Frustrating spins 1 on a 9-site fragment of the face-centred cubic lattice

All 9 sites have spin s = 1. H = Σ J Sᵢ·Sⱼ over 18 bonds:
J = 4 on 1–2, 1–3, 1–5, 1–6, 2–4, 3–4, 4–6, 4–7
J = −1 on 5–6, 5–9, 6–7, 7–8
J = x on 2–6, 2–7, 3–5, 3–6, 6–8, 6–9
As x rises from 0, bound the first point x* at which the ground state's total spin changes.

Bounds are rounded outwards (lower ones down, upper ones up), and the intercepts and slopes of the states' lines are rounded up. Percentages come from the printed bounds.

Write H = A + xB. For x ≤ 0, Lieb–Mattis applies to the sublattices {1,4} and {2,3,5…9}, of spins 2×1 = 2 and 7×1 = 7, so S = 5. Let E be the lowest energy with S = 5, and F that of the other 9 sectors. Certified diagonalization (0.4 s) gives, at x = 0:
S | multiplets | energy ≥ | slope ⟨B⟩ ≤
1 | 603 | −39.725 | 1.586
2 | 750 | −40.969 | 2.761
3 | 672 | −41.979 | 3.899
4 | 468 | −42.771 | 4.803
5 | 258 | −43.483 | 5.696
6 | 111 | −30.652 | 5.601
7 | 36 | −14.582 | 5.630
8 | 8 | 4.925 | 5.768
The 2 sectors left out have energy ≥ −36.841.

Split B into solvable pieces, with S(…) summing spins:
  S₂·S(6,7) ≥ −1×(2 + 1) = −3; likewise S₃·S(5,6)
  S₆·S(8,9) ≥ −1×(2 + 1) = −3
So B ≥ −2×3 − 3 = −9. By Weyl, F ≥ −42.771 − 9x while E's state at x = 0 gives E ≤ −43.482 + 5.696x, so x* ≥ 0.711/14.696 ≥ 0.0483.

E and F are concave, so they lie above their chords and below their states' lines ⟨A⟩ + x⟨B⟩. The spin holds while one of E's lines is under F's chords, and has changed once one of F's lines is under E's chords. A coarse scan first finds the spin changed at x = 1, so start there.
x = 1: E ≥ −37.848 with line −43.408 + 5.561x, and F ≥ −38.395 (S = 3) with line −40.887 + 2.494x.
  −43.482 + 5.696x minus F's chord is −0.711 at 0 and 0.609 at 1, so x* ≥ 1×0.711/1.32 ≥ 0.53.
  −40.887 + 2.494x minus E's chord is 2.596 at 0 and −0.545 at 1, so x* ≤ 1×2.596/3.141 ≤ 0.83.
x = 0.7: E ≥ −39.524 with line −43.451 + 5.611x, and F ≥ −39.426 (S = 4) with line −42.75 + 4.751x.
  [0, 0.7] is safe: at worst, at 0.7, −39.523 < −39.426.
  −43.451 + 5.611x minus F's chord is −0.0973 at 0.7 and 0.555 at 1, so x* ≥ 0.7 + 0.3×0.0973/0.6523 ≥ 0.744.
  −42.75 + 4.751x minus E's chord is 0.0997 at 0.7 and −0.151 at 1, so x* ≤ 0.7 + 0.3×0.0997/0.2507 ≤ 0.820.
x = 0.85: E ≥ −38.684 with line −43.432 + 5.588x, and F ≥ −38.832 (S = 4) with line −41.77 + 3.458x.
  −43.451 + 5.611x minus F's chord is −0.0973 at 0.7 and 0.15035 at 0.85, so x* ≥ 0.7 + 0.15×0.0973/0.24765 ≥ 0.758.
  −41.77 + 3.458x minus E's chord is 0.1746 at 0.7 and −0.1467 at 0.85, so x* ≤ 0.7 + 0.15×0.1746/0.3213 ≤ 0.782.
x = 0.77: E ≥ −39.1312 with line −43.4433 + 5.6002x, and F ≥ −39.1116 (S = 4) with line −41.834 + 3.5357x.
  [0.7, 0.77] is safe: at worst, at 0.77, −39.131 < −39.112.
  −43.4433 + 5.6002x minus F's chord is −0.019546 at 0.77 and 0.14887 at 0.85, so x* ≥ 0.77 + 0.08×0.019546/0.168416 ≥ 0.7792.
  −41.834 + 3.5357x minus E's chord is 0.019689 at 0.77 and −0.144655 at 0.85, so x* ≤ 0.77 + 0.08×0.019689/0.164344 ≤ 0.7796.

So 0.7792 ≤ x* ≤ 0.7796. The width is 0.051% of the lower end, and Weyl's bound reached 6.2% of that end. To first order in x, S = 4 would cross at (−42.771 + 43.483)/(5.696 − 4.803) ≈ 0.797. Classical spins start to cant near 0.725. Further diagonalization finds a ground state with S = 4 at x = 0.782; S = 3 at x = 1; S = 1 at x = 1.5; S = 0 at x = 2; S = 1 at x = 3, 5 and 10.